How many s, p, d, f and g electrons does Cm⁴⁰⁺ have?

The curium ion Cm⁴⁰⁺ has 56 electrons and a fixed nucleus, with H = Σᵢ(−½∇ᵢ² − 96/rᵢ) + W (continuum, nonrelativistic, atomic units), where W sums 1/rᵢⱼ over 1540 pairs. Let n count the electrons with orbital angular momentum l. Bound ⟨n⟩ in an exact ground state, of energy E.

Bounds are rounded outwards (lower ones down, upper ones up). The gap and percentages come from the printed numbers.

The Hartree–Fock determinant [Kr] 4d¹⁰ 4f¹⁰ ⁵I gives E ≤ −27522. So for any number t, a lower bound L on H + tn gives, in the ground state, t⟨n⟩ ≥ L − E ≥ L + 27522. Smearing the 56 electrons to Gaussians of width s lowers their repulsion, and their difference from a screening charge (charges q shaped like exp(−r²/a²)) has a positive Coulomb energy. Dropping that square gives Onsager's inequality W ≥ Σᵢu(rᵢ) − D, with u(r) = maxₛ[Σq erf(r/√(a² + s²))/r − 1/(√(2π)s)] and D = ΣΣqq′/√(π(a² + a′²)). That leaves independent electrons, whose lowest levels we add up. At t = 0, (q, a) = (1.6, 0.015), (6, 0.042), (16, 0.11), (32.2, 0.27) gives D ≤ 7300.35 (the unrounded sum of self-energies near 68.1, 342, 928, 1532 and cross terms near 243, 260, 215, 920, 798, 1994). At a few radii, with one term for each Gaussian and the smeared electron's self-energy last, adding the terms as rounded:

r | best s | u(r) | screened charge 96 − ru
0.01 | 0.011 | 88 + 153 + 163 + 134 − 36 = 502 | 91.0
0.02 | 0.014 | 67 + 143 + 161 + 134 − 28 = 477 | 86.5
0.05 | 0.022 | 31.7 + 103.7 + 150.9 + 132.6 − 18.1 = 400.8 | 76.0
0.1 | 0.036 | 16.0 + 59.4 + 124.5 + 127.6 − 11.1 = 316.4 | 64.4
0.2 | 0.061 | 8.0 + 30.0 + 78.0 + 111.6 − 6.5 = 221.1 | 51.8
0.5 | 0.16 | 3.20 + 12.00 + 31.99 + 62.84 − 2.49 = 107.54 | 42.2
1 | 0.41 | 1.60 + 6.00 + 15.99 + 32.07 − 0.97 = 54.69 | 41.3

Lower bounds on the filled levels of −½∇² − 96/r + u are 1s² −4120.96, 2s² −773.11, 2p⁶ −752.81, 3s² −239.91, 3p⁶ −229.63, 3d¹⁰ −210.12, 4s² −99.42, 4p⁶ −94.49, 4d¹⁰ −85.24, 4f¹⁰ −72.53, so E ≥ −20607.28 − 7300.35 ≥ −27908. That gap, 386 or 1.4% of the upper bound's size, gets divided by t, so t can't be small, while a large t distorts the atom.

The term tn shifts every level of one l by t, so t > 0 bounds the count from below and t < 0 from above. Each time the screening is refitted and the levels are refilled. An l that the determinant leaves empty is only lowered. The table has the best t tried from a round series, and, if that gives information, a smaller and a larger one.

l | t | L | count
s | 100 | −27254 | ≥ 2.6
s | 200 | −26718 | ≥ 4.0
s | 500 | −25518 | ≥ 4.0
s | −30 | −28169 | ≤ 21.6
s | −70 | −28667 | ≤ 16.4
s | −150 | −30633 | ≤ 20.8
p | 100 | −26538 | ≥ 9.8
p | 200 | −25399 | ≥ 10.6
p | 500 | −23599 | ≥ 7.8
p | −30 | −28490 | ≤ 32.3
p | −70 | −29556 | ≤ 29.1
p | −150 | −32580 | ≤ 33.8
d | 70 | −26952 | ≥ 8.1
d | 150 | −26152 | ≥ 9.1
d | 300 | −25790 | ≥ 5.7
d | −30 | −28526 | ≤ 33.5
d | −70 | −29721 | ≤ 31.5
d | −150 | −32713 | ≤ 34.7
f | 5000 | −27660 | ≥ −0.1 (no information)
f | −20 | −28137 | ≤ 30.8
f | −50 | −28589 | ≤ 21.4
f | −100 | −29924 | ≤ 24.1
g | −20 | −27908 | ≤ 19.3
g | −50 | −28014 | ≤ 9.9
g | −100 | −29036 | ≤ 15.2

With the s levels raised by 200, (q, a) = (1.7, 0.015), (5.5, 0.043), (13.4, 0.1), (35.2, 0.26) gives D ≤ 7223.71 and, per electron, the lower bounds 1s² −3926.09, 2p⁶ −756.63, 2s² −576.49, 3p⁶ −231.30, 3d¹⁰ −212.06, 4p⁶ −94.65, 4d¹⁰ −85.42, 4f¹⁴ −72.76, so H + tn ≥ −19494.08 − 7223.71 ≥ −26718. Compared with t = 0, the filling has 4 more in 4f, with 2 fewer in 3s and 2 fewer in 4s. Hence the s count is ≥ (−26718 + 27522)/200 ≥ 4.0.

With the p levels raised by 200, (q, a) = (2.4, 0.018), (10.9, 0.063), (24.6, 0.19), (18.1, 0.42) gives D ≤ 6503.64 and, per electron, the lower bounds 1s² −4154.24, 2s² −797.86, 2p⁶ −579.07, 3s² −256.24, 3d¹⁰ −228.65, 4s² −107.42, 4d¹⁰ −93.87, 4f¹⁴ −82.05, 5s² −56.73, 5d⁶ −50.21, so H + tn ≥ −18894.56 − 6503.64 ≥ −25399. Compared with t = 0, the filling has 4 more in 4f, 2 more in 5s and 6 more in 5d, with 6 fewer in 3p and 6 fewer in 4p. Hence the p count is ≥ (−25399 + 27522)/200 ≥ 10.6.

With the d levels lowered by 70, (q, a) = (2.5, 0.018), (10.2, 0.059), (19.4, 0.15), (23.6, 0.39) gives D ≤ 6722.20 and, per electron, the lower bounds 1s² −4132.08, 2s² −785.50, 2p⁶ −764.88, 3d¹⁰ −293.53, 3s² −253.08, 3p⁶ −242.91, 4d¹⁰ −163.91, 5d¹⁰ −120.38, 4s² −107.65, 4p⁶ −102.83, so H + tn ≥ −22998.54 − 6722.20 ≥ −29721. Compared with t = 0, the filling has 10 more in 5d, with 10 fewer in 4f. Hence the d count is ≤ (−29721 + 27522)/(−70) ≤ 31.5.

Taking the best rows, and that each count lies between 0 and 56:

l | determinant | certified
s | 2 + 2 + 2 + 2 | 4.0 to 16.4
p | 6 + 6 + 6 | 10.6 to 29.1
d | 10 + 10 | 9.1 to 31.5
f | 10 | 0.0 to 21.4
g | 0 | 0.0 to 9.9

The lower bounds account for 23.7 of the 56 electrons, or 42%. The table shows a positive mean count for s, p and d, and leaves that open for f and g.